A moment bootstrap for the Hubbard model with correlated hopping on the square lattice of columnar dimers at n = 1

Spin-½ electrons move on an infinite two-dimensional lattice with sites A and B in each cell. Each cell's bonds, with the far end's cell offset in brackets, are of three types:
  α (dimers): A–B, with t = 1, κ = 0.6
  β (between dimers): B–A(1,0), with t = 0.5, κ = 0.3
  γ (between dimers): A–A(0,1), B–B(0,1), with t = 0.5, κ = 0.3
Each site has four bonds.

  H = Σ_bonds [−t T_ij + κ(X_ij + X_ji)] + Σ_sites U d_i,

with T_ij = Σ_σ (c†_iσ c_jσ + h.c.), n_i = n_i↑ + n_i↓, d_i = n_i↑ n_i↓ and X_ij = Σ_σ (c†_iσ c_jσ + h.c.) n_i,−σ. Here U = 12. There is n = 1 electron per site, and e is the ground-state energy per site. Which families of operators raise the lower bound on e most?

Bounds on e are rounded outwards (lower ones down, upper ones up). Gaps and percentages come from the rounded bounds.

For any operators O_a, the matrix ⟨O_a† O_b⟩ is positive semidefinite. The expectation values (moments) of a ground state averaged over the symmetries of H obey this. So the least energy of all symmetric moments that do, and that have the given density, is a lower bound, which a sum of squares certifies. Sites are named by position, so B10 is site B of cell (1,0). The equation of motion
  [c↑(A11), H] = −0.5 [c↑(B01) + c↑(A10) + c↑(A12)] + 0.3 n↓(B01) c↑(B01) + 0.3 n↓(A10) c↑(A10) + 12 n↓(A11) c↑(A11) − c↑(B11) + 0.6 n↓(B11) c↑(B11) + 0.3 n↓(A12) c↑(A12) + 0.3 [c†↓(B01) + c†↓(A10) + c†↓(A12)] c↓(A11) c↑(A11) + 0.15 n(A11) [c↑(B01) + c↑(A10) + c↑(A12)] − 0.3(S(A11)·σ [c(B01) + c(A10) + c(A12)])↑ + 0.6 c†↓(B11) c↓(A11) c↑(A11) + 0.3 n(A11) c↑(B11) − 0.6(S(A11)·σ c(B11))↑
suggests which O to try, with S_i the spin at i and σ the Pauli matrices.

Positive density matrices on single bonds, kept throughout, give e ≥ −0.16228. At that optimum the amplitudes g = ⟨c†_i↑ c_j↑⟩ around a site have Σg² = 4 × 0.158² ≈ 0.100, within Pauli's limit ⟨n↑⟩(1 − ⟨n↑⟩) = 0.500 × 0.500 ≈ 0.250. Operators are taken from windows: those of radius 0 to 4, counted in bonds, around the site A00 hold 1, 5, 13, 25 and 41 sites. Taking as O every c_i and c†_i in the largest window gains nothing at this precision. That optimum has Σg² = 4 × 0.158² ≈ 0.100. The site is empty, spin up, spin down or doubly occupied with probabilities 0.013, 0.487, 0.487 and 0.013, for which Cauchy–Schwarz allows 0.487(√0.013 + √0.013)² ≈ 0.025, so no state has these moments. Adding b_iσ = (2n_i,−σ − 1)c_iσ gives −0.04935. With windows of radius 0, 1, 2, 3 and 4 this bound is −0.16228, −0.05540, −0.04958, −0.04936 and −0.04935.

Upper bounds come from trial states. Uncorrelated sites, filled at random so as to minimize just the on-site terms, have energy 0. A Hartree–Fock state in a doubled cell (local spins up to 0.50, hardly any net spin) gives e ≤ −0.02328. Separate strips holding 7/8 of the bonds, in matrix-product states of bond dimension 120, give e ≤ −0.03133. A gap is the distance from a lower bound to −0.03133, relative to the energy 0.03133 gained over the uncorrelated sites.

Each round now tries every remaining family and keeps the best. One-site operators fill the window of radius 2, and the others that of radius 1, which has 4 bonds. Here a pair i, j is a bond; a triple i, j, k is any three connected sites; l is two bonds from i; ñ_i = n_i − 1. Adjoints and all spin components are included. The 3-site ρ is the density matrix of the sites A00 B00 A01, A00 B00 A10, B00 B01 A10 and A00 A01 A02. A ground state also has ⟨[H, O]⟩ = 0, which is tried for number-conserving O of low degree whose equation needs no new moments. Trials above a size limit were skipped. Each entry is the rise of the rounded lower bound, in percent of the distance 0.01802 from −0.04935 to the upper bound, and 0 stands for anything under 0.05.
family | new moments at first | round 1 | round 2 | round 3 | round 4
{n_i, n_i², S_i, c†_i c_j} | 138 | 0 | 0 | 0.1 | 0.1
{c_i c_i, c_i c_j} | 43 | 0 | 0 | 0.1 | 0.1
ñ_i c_j | 224 | 6.1 | 7.2 | 0.2 | 0.1
S_i c_j | 224 | 68.0 | kept | kept | kept
c†_i c_j c_j | 221 | 1.5 | 6.9 | 0.2 | 0.1
{c†_i b_j, b†_i b_j} | 56 | 0 | 6.2 | 0.2 | 0
S_i b_j | 224 | 65.9 | 14.0 | 4.1 | kept
ñ_i ñ_j c_k | 940 | 0 | 0 | 0 | not tried
c_i c_j c_k | 88 | 0 | 0 | 0 | 0
c_i c_l | 25 | 0 | 0 | 0 | 0
S_i c_l | 378 | 11.4 | 11.5 | 1.4 | 0.9
3-site ρ | 267 | 10.4 | 14.2 | kept | kept
⟨[H, O]⟩ = 0 | 0 | no equations | no equations | 0 | 0
Once S_i c_j is in, the gain from {c†_i b_j, b†_i b_j} grows from 0% to 6.2%. Once S_i c_j is in, the gain from c†_i c_j c_j grows from 1.5% to 6.9%. Most of what S_i b_j offered in round 1 is also supplied by S_i c_j. Most of what S_i c_l offered in round 2 is also supplied by 3-site ρ.

In the ladder each row adds to those above it. The last columns are some uncertified means at one optimum. Sums and limits use their unrounded values.
added | moments | largest matrix | seconds for this solve alone | lower bound | gap | T_ij on α | T_ij on γ | X_ij on γ | S_i·S_j on β | S_i·S_j on γ | Σg² | its Cauchy–Schwarz limit
bonds only | 26 | 4 | <0.1 | −0.16228 | 418% | 0.633 | 0.633 | 0.316 | −0.731 | −0.731 | 0.100 | 0.025
c_i | 87 | 41 | <0.1 | −0.16228 | 418% | 0.632 | 0.632 | 0.316 | −0.731 | −0.731 | 0.100 | 0.025
b_i | 225 | 82 | 0.3 | −0.04935 | 58% | 0.270 | 0.143 | 0.066 | −0.511 | −0.542 | 0.008 | 0.009
S_i c_j | 449 | 90 | 0.6 | −0.03709 | 18% | 0.244 | 0.077 | 0.034 | −0.260 | −0.247 | 0.005 | 0.007
3-site ρ | 672 | 90 | 0.9 | −0.03454 | 10% | 0.246 | 0.065 | 0.031 | −0.195 | −0.186 | 0.005 | 0.006
S_i b_j | 852 | 98 | 1 | −0.03381 | 7.9% | 0.248 | 0.060 | 0.030 | −0.172 | −0.166 | 0.005 | 0.006
S_i c_l | 1245 | 110 | 3 | −0.03365 | 7.4% | 0.247 | 0.059 | 0.030 | −0.173 | −0.168 | 0.004 | 0.006
A spin with four neighbours has Σ_j S_i·S_j ≥ −1.5. In the row 'b_i', a site holds a spin with probability 0.991, which allows −1.487, yet the sum is −2.334. The later rows respect this to 0.01.

From the bound −0.03365 after round 4, leaving out c_i costs 0.00346; b_i costs 0.00310; S_i c_j costs 0.00090; S_i b_j costs 0.00064; S_i c_l costs 0.00016; 3-site ρ costs 0.00014.

Result: −0.03365 ≤ e ≤ −0.03133, a gap of 7.4%. The best mean-field energy found, −0.02328, is too high by 0.00805 to 0.01037.